A two-electron InAs quantum dot in a magnetic field

Two electrons move in a continuous plane with ħω₀ = 0.5 meV of parabolic confinement and a perpendicular field of 0.3 T. InAs is modelled by one band with m* = 0.023, dielectric constant 15.2 and |g*| = 15, taking 1 hartree = 27211.4 meV and μ_B = 0.057884 meV/T as exact. Is the ground state a singlet or a triplet?

Bounds on ε, on energies and on the fields at which levels change order are rounded outwards (lower ones down, upper ones up). Percentages come from the printed bounds.

In meV, ½ħω_c = 0.057884 × 0.3/0.023 = 0.7550087, ħω = √(0.5² + 0.7550087²) = 0.9055596, and the effective hartree is 27211.4 × 0.023/15.2² = 2.708891. So the relative motion is p² + r²/4 + λ/r with λ = √(2.708891/0.9055596) = 1.729566. If λ/r raises its lowest level of angular momentum m by ε, the energy is 0.9055596(2 + m + ε) − 0.7550087m, less 15 × 0.057884 × 0.3 = 0.260478 for the triplets of odd m. Only m ≥ 0 can win.

In the free state, Bazley gives ε ≥ min(λ/⟨r⟩, 2), and first order ε ≤ λ⟨r⟩/(2m + 1). The tangent 1/r ≥ 3/2a − r²/2a³ leaves an oscillator.
m | ⟨r⟩ | Bazley | a | tangent | first order
0 | √(π/2) | 1.379 | 1.8 | 1.4413 + 1(√0.4069 − 1), so 1.079 | 2.168
1 | (3/2)√(π/2) | 0.919 | 2.2 | 1.1792 + 2(√0.6751 − 1), so 0.822 | 1.084
2 | (15/8)√(π/2) | 0.735 | 2.6 | 0.9978 + 3(√0.8032 − 1), so 0.686 | 0.813
3 | (35/16)√(π/2) | 0.630 | 2.9 | 0.8946 + 4(√0.8582 − 1), so 0.600 | 0.678
4 | (315/128)√(π/2) | 0.560 | 3.2 | 0.8107 + 5(√0.8944 − 1), so 0.539 | 0.593

Now let f be that state times n powers of r. Rayleigh–Ritz gives upper bounds, and the inner projection λ/r ≥ λ|g⟩⟨g|r|g⟩⁻¹⟨g|, on the functions g = (free Hamiltonian − energy)f, gives lower ones.
m | at λ = 0 | simple bounds | n = 8
0 | 1.811 | [3.059, 3.775] | [3.20704, 3.20705]
1 | 1.701 | [2.533, 2.683] | [2.60554, 2.60555]
2 | 2.112 | [2.777, 2.849] | [2.82018, 2.82019]
3 | 2.002 | [2.572, 2.617] | [2.60137, 2.60138]
4 | 2.413 | [2.920, 2.951] | [2.94142, 2.94143]
The tangent at a = 3.5 puts m = 5 above 2.750 even with the Zeeman term, and rises by about 0.11 for each further m. So the ground state is the m = 3 triplet, with the m = 2 singlet 0.21880 to 0.21882 meV higher. Of the listed m, the simple bounds would leave m = 1 and 3 open.

The first five m have these energies at other fields, where a higher m may lie lower.
B (T) | ħω | λ | m = 0 | m = 1 | m = 2 | m = 3 | m = 4
0 | √(0.25 + 0²) = 0.5000 | 2.328 | [1.963, 1.964] | [2.155, 2.156] | [2.519, 2.520] | [2.941, 2.942] | [3.390, 3.391]
0.075 | √(0.25 + 0.18875²) = 0.53444 | 2.251 | [2.073, 2.074] | [2.029, 2.030] | [2.298, 2.299] | [2.497, 2.498] | [2.855, 2.856]
0.15 | √(0.25 + 0.3775²) = 0.6265 | 2.079 | [2.362, 2.363] | [2.113, 2.114] | [2.335, 2.336] | [2.365, 2.366] | [2.686, 2.687]
0.45 | √(0.25 + 1.133²) = 1.238 | 1.479 | [4.167, 4.168] | [3.259, 3.260] | [3.519, 3.520] | [3.104, 3.105] | [3.516, 3.517]
0.6 | √(0.25 + 1.510²) = 1.591 | 1.305 | [5.151, 5.152] | [3.962, 3.963] | [4.289, 4.290] | [3.700, 3.701] | [4.206, 4.207]
0.9 | √(0.25 + 2.265²) = 2.320 | 1.081 | [7.109, 7.110] | [5.401, 5.402] | [5.897, 5.898] | [4.988, 4.989] | [5.707, 5.708]

These selected pairs of levels provably change order:
m | n | between (T) | width/upper end | time
0 and 1 | 2 | 0.0560 and 0.0615 | 8.9% | 0.26 s
0 and 1 | 3 | 0.06021 and 0.06022 | 0.017% | 0.24 s
1 and 3 | 8 | 0.29668 and 0.29669 | 0.0034% | 0.28 s